Confining the equilibrium size of ¹A₁ in two electrons on four charges 1/3 (cis chain)

Two electrons move in the continuum around fixed point charges: X(1), X(2), X(3) and X(4) form a chain with bonds R, bond angles of 120° and a dihedral angle of 0°. In atomic units Ĥ = h₁ + h₂ + 1/r₁₂ + C/R, with h = −∇²/2 − (1/3)/r_X(1) − (1/3)/r_X(2) − (1/3)/r_X(3) − (1/3)/r_X(4). Here C/R is the centres' exact repulsion, so C is 3·(1/9)/1 + 2·(1/9)/1.732 + (1/9)/2 ≈ 0.517. The point group is C2v, with X(1) at (0, −1.00, 0.43)R, X(2) at (0, −0.50, −0.43)R, X(3) at (0, 0.50, −0.43)R and X(4) at (0, 1.00, 0.43)R. E(R) is the lowest level in ¹A₁ (totally symmetric). Where is its minimum, with the shape held fixed?

Bounds are rounded outwards (lower ones down, upper ones up), C is rounded down in the bound for small R, and each chord's constant term comes from its rounded slope. Gaps and percentages come from the printed numbers, and the gaps are rounded up.

At each size, h is replaced by certified lower bounds on its levels, and 1/r₁₂ by the smaller (Q r₁₂ Q)⁻¹ on a set Q of orbital pairs. That is Bazley's lower bound on E, and it also gives a ρ below the next level. A normalized ψ of K correlated Gaussians gives the upper bound λ, with residual r = (Ĥ − λ)ψ. For a shift c that makes Ĥ + c positive, (Ĥ − E)(Ĥ − ρ)/(Ĥ + c) ≥ 0. This weighted form of Temple's inequality puts E within the gap μ(ρ + c)/(ρ − λ) of λ, for a certified μ ≥ ⟨r|(Ĥ + c)⁻¹|r⟩, rounded up far enough to cover the rounding of λ. An uncertified scan with a small basis locates the well and guides the choice of sizes. At R = 1.8, where ρ = −0.210 and c = 1.033:

K | λ | weighted gap
8 | −0.2825 | 0.00321·0.823/0.0725 ≤ 0.0365
16 | −0.28367 | 0.000723·0.823/0.07367 ≤ 0.00808
32 | −0.28390 | 0.000141·0.823/0.07390 ≤ 0.00158
64 | −0.283951 | 2.17×10⁻⁵·0.823/0.073951 ≤ 0.000242
128 | −0.2839583 | 2.53×10⁻⁶·0.823/0.0739583 ≤ 0.0000282
256 | −0.28395918 | 3.43×10⁻⁷·0.823/0.07395918 ≤ 0.00000382

The well's lowest upper bound is U = −0.28395918, at R = 1.8. Other sizes, each with its own c, can do with fewer Gaussians where they lie well above that:

R | Bazley | ρ | K | λ | weighted gap | best lower bound L | seconds
0.6 | −0.0237 | 0.108 | 8 | −0.0118 | 0.00323·1.737/0.1198 ≤ 0.0469 | −0.0237 | 13
1.25 | −0.2718 | −0.173 | 32 | −0.26359 | 0.000107·1.204/0.09059 ≤ 0.00143 | −0.26502 | 14
1.64 | −0.2887 | −0.204 | 128 | −0.2827636 | 2.20×10⁻⁶·0.881/0.0787636 ≤ 0.0000247 | −0.2827883 | 27
1.76 | −0.2893 | −0.209 | 256 | −0.28387709 | 3.83×10⁻⁷·0.838/0.07487709 ≤ 0.00000429 | −0.28388138 | 72
1.791 | −0.2895 | −0.210 | 256 | −0.28395167 | 3.59×10⁻⁷·0.842/0.07395167 ≤ 0.00000409 | −0.28395576 | 80
1.8 | −0.2894 | −0.210 | 256 | −0.28395918 | 3.43×10⁻⁷·0.823/0.07395918 ≤ 0.00000382 | −0.28396300 | 68
1.822 | −0.2890 | −0.211 | 256 | −0.28395218 | 3.48×10⁻⁷·0.826/0.07295218 ≤ 0.00000395 | −0.28395613 | 74
1.855 | −0.2890 | −0.212 | 256 | −0.28387792 | 3.58×10⁻⁷·0.81/0.07187792 ≤ 0.00000404 | −0.28388196 | 73
2 | −0.2873 | −0.213 | 128 | −0.2827882 | 2.74×10⁻⁶·0.769/0.0697882 ≤ 0.0000302 | −0.2828184 | 26
2.6 | −0.2741 | −0.213 | 64 | −0.271204 | 2.67×10⁻⁵·0.649/0.058204 ≤ 0.000298 | −0.271502 | 18
5.5 | −0.2116 | −0.177 | 8 | −0.2090 | 0.00339·0.379/0.0320 ≤ 0.0402 | −0.2116 | 12
12 | −0.1550 | −0.140 | 8 | −0.1532 | 0.00257·0.347/0.0132 ≤ 0.0676 | −0.1550 | 9.3

Scaling lengths by R turns R²Ĥ into a kinetic energy plus R times a fixed potential, so R²E is concave and lies above its chords. Between sizes a and b, R²(E − U) is therefore at least its own chord less |U|(R − a)(b − R). Give each size with L > U the reach w = R√((L − U)/|U|), rounded down. By Cauchy–Schwarz, E stays above U between two sizes whose reaches add up to more than the step between them:

R | L − U | w | w + next w, against the step
0.6 | 0.26025918 | 0.574 | 0.896 > 0.65
1.25 | 0.01893918 | 0.322 | 0.427 > 0.39
1.64 | 0.00117088 | 0.105 | 0.1341 > 0.12
1.76 | 0.00007780 | 0.0291 | 0.03531 > 0.031
1.791 | 0.00000342 | 0.00621 | —
1.8 | −0.00000382 | no reach | —
1.822 | 0.00000305 | 0.00597 | 0.03647 > 0.033
1.855 | 0.00007722 | 0.0305 | 0.1565 > 0.145
2 | 0.00114078 | 0.126 | 0.67 > 0.6
2.6 | 0.01245718 | 0.544 | 3.314 > 2.9
5.5 | 0.07235918 | 2.77 | 10.85 > 6.5
12 | 0.12895918 | 8.08 | —

For small R, uniting the centres and dropping the electrons' repulsion (1s², charge 4/3) gives E ≥ −16/9 + 0.5171/R, which is at least −0.06 up to R = 0.3. Its reach there is 0.266, and 0.84 > 0.3 joins it to R = 0.6. For large R, the lowest level of h is above −0.1332 at R = 12 and never falls on stretching (Lieb and Simon), so from there on E ≥ −0.2664 > U. Over all R, then, E is lowest between R = 1.791 and 1.822 (±0.86%). The chords there, rounded down to R²E ≥ 0.92008465 − 1.02229154R and 0.92941909 − 1.02747734R, keep E above −0.2839631 and −0.2839704, so that minimum is in [−0.2839704, −0.28395918]. The minimum is between 0.17284806 and 0.1728593 below separated centres with one 1s electron on a charge 1/3 and one 1s electron on another charge 1/3 (−1/18 − 1/18 = −1/9), a depth known to ±0.0033%. Other ways of breaking up, or of changing shape, may lie lower. Bazley's bounds alone first exceed U at R = 1.25 and 2.6, going outwards.